Rydberg blockade on a 28-site patch of the honeycomb lattice, at detuning Δ = −1

28 atoms sit on a triangular grid of spacing 1 (dots are empty):
 .   .   1   2   .   .   .   .
   3   4   .   5   6   .   .   .
 7   .   8   9   .  10  11   .
  12  13   .  14  15   .  16  17
18   .  19  20   .  21  22   .
  23  24   .  25  26   .   .   .
 .   .  27  28   .   .   .   .
A radius of 1.9 blockades 92 pairs. No such pair may be doubly excited. In units of half the Rabi frequency, H = −Σ σˣᵢ − Δk on the allowed configurations, where k counts excited atoms and Δ = −1. Bound the lowest energy E₀.

Bounds, including those on Hψ/ψ, ⟨k⟩ and the cliques' levels, are rounded outwards (lower ones down, upper ones up). Widths come from the printed bounds.

Keeping the blockade only inside the cliques {1,3,4,8}, {2,5,6,9}, {7,12,13,18}, {10,14,15,21}, {11,16,17,22}, {19,23,24,27}, {20,25,26,28} enlarges the space, which can only lower the energy. Each clique is then a superatom whose drive grows as √size, with lowest level −(−1 + √(1 + 4×4))/2 > −1.562, so E₀ ≥ −7×1.562 = −10.934.

Off-diagonal elements are ≤ 0, so E₀ ≥ min Hψ/ψ for any ψ > 0 (Barta). The N(k) configurations with k excitations leave at most F(k) atoms free to be excited. Take ψ = 0.39ᵏ. Then Hψ/ψ (last column) is lowest for an excited set that leaves the most free:
k | N | such a set | its free atoms | F | −k/0.39 + k − 0.39F ≥
0 | 1 | {} | {1…28} | 28 | −10.92
1 | 28 | {17} | {1…10,12,13,14,15,18,19,20,21,23…28} | 24 | −10.93
2 | 286 | {1,7} | {6,9,10,11,14,15,16,17,19…28} | 18 | −10.15
3 | 1348 | {1,6,17} | {7,12,13,14,18,19,20,21,23…28} | 14 | −10.16
4 | 3058 | {2,3,13,23} | {10,11,14,15,16,17,21,22,25,26,28} | 11 | −10.55
5 | 3188 | {2,3,13,23,28} | {10,11,14,15,16,17,21,22} | 8 | −10.95
6 | 1342 | {1,6,14,16,26,27} | {7,12,13,18} | 4 | −10.95
7 | 176 | {1,6,7,14,16,23,26} | {} | 0 | −10.95
So this ψ gives E₀ ≥ −10.95. From above, ψ = 0.35ᵏ weights the rows by N×0.1225ᵏ, mostly k = 0 (8.3%), k = 1 (28.6%), k = 2 (35.8%), k = 3 (20.7%) and k = 4 (5.7%). The unrounded weights give ⟨k⟩ ≥ 1.892125, so E₀ ≤ −(−1 + 2/0.35)⟨k⟩ ≤ −8.92.

Now let ψ be any function of k. Barta gives E₀ ≥ −10.43 if every ratio r(k) = ψ(k+1)/ψ(k) has F(k)r(k) ≤ 10.43 + k − k/r(k−1). Rounding each down:
  r(0) = 10.43/28 → 0.3725
  r(1) = (10.43 + 1 − 1/0.3725)/24 → 0.3643
  r(2) = (10.43 + 2 − 2/0.3643)/18 → 0.3855
  r(3) = (10.43 + 3 − 3/0.3855)/14 → 0.4034
  r(4) = (10.43 + 4 − 4/0.4034)/11 → 0.4103
  r(5) = (10.43 + 5 − 5/0.4103)/8 → 0.4054
  r(6) = (10.43 + 6 − 6/0.4054)/4 → 0.4074
and finally 10.43 + 7 − 7/0.4074 ≈ 0.25 ≥ 0. This is a tridiagonal eigenproblem with squared off-diagonals (k+1)F(k) = 28, 48, 54, 56, 55, 48, 28. Rayleigh's upper bound replaces F(k) by its mean (k+1)N(k+1)/N(k), giving 28, 2²×286/28 ≈ 40.9, 3²×1348/286 ≈ 42.4, 4²×3058/1348 ≈ 36.3, 5²×3188/3058 ≈ 26.1, 6²×1342/3188 ≈ 15.2, 7²×176/1342 ≈ 6.43.

Barta's and Rayleigh's bounds, each optimized separately, with parameters counted after symmetry and widths relative to the 9.0154 that driving provably gains:
  ψ(k), from the two tridiagonal eigenvalues (7 parameters): [−10.4288, −8.9348], 17%
  a factor per excited atom (17 parameters, 0.1 s): [−10.9309, −8.9898], 22%
  × a function of k (23 parameters, 0.3 s): [−10.0470, −8.9964], 12%
  × a factor per free atom (39 parameters, 0.7 s): [−9.1401, −9.0147], 1.4%
  × pair factors at distance 2 in the blockade graph (105 parameters, 13 s): [−9.0736, −9.0150], 0.65%
  eigenvector (all 9427 configurations): [−9.0155, −9.0154]

Eigenvectors also give E₀ ≥ −8.56 at Δ = −1.25 and −9.508 at −0.75. By concavity in Δ, the ground state's ⟨k⟩ lies between 4(9.0154 − 8.56) = 1.8216 and 4(9.508 − 9.0154) = 1.9704.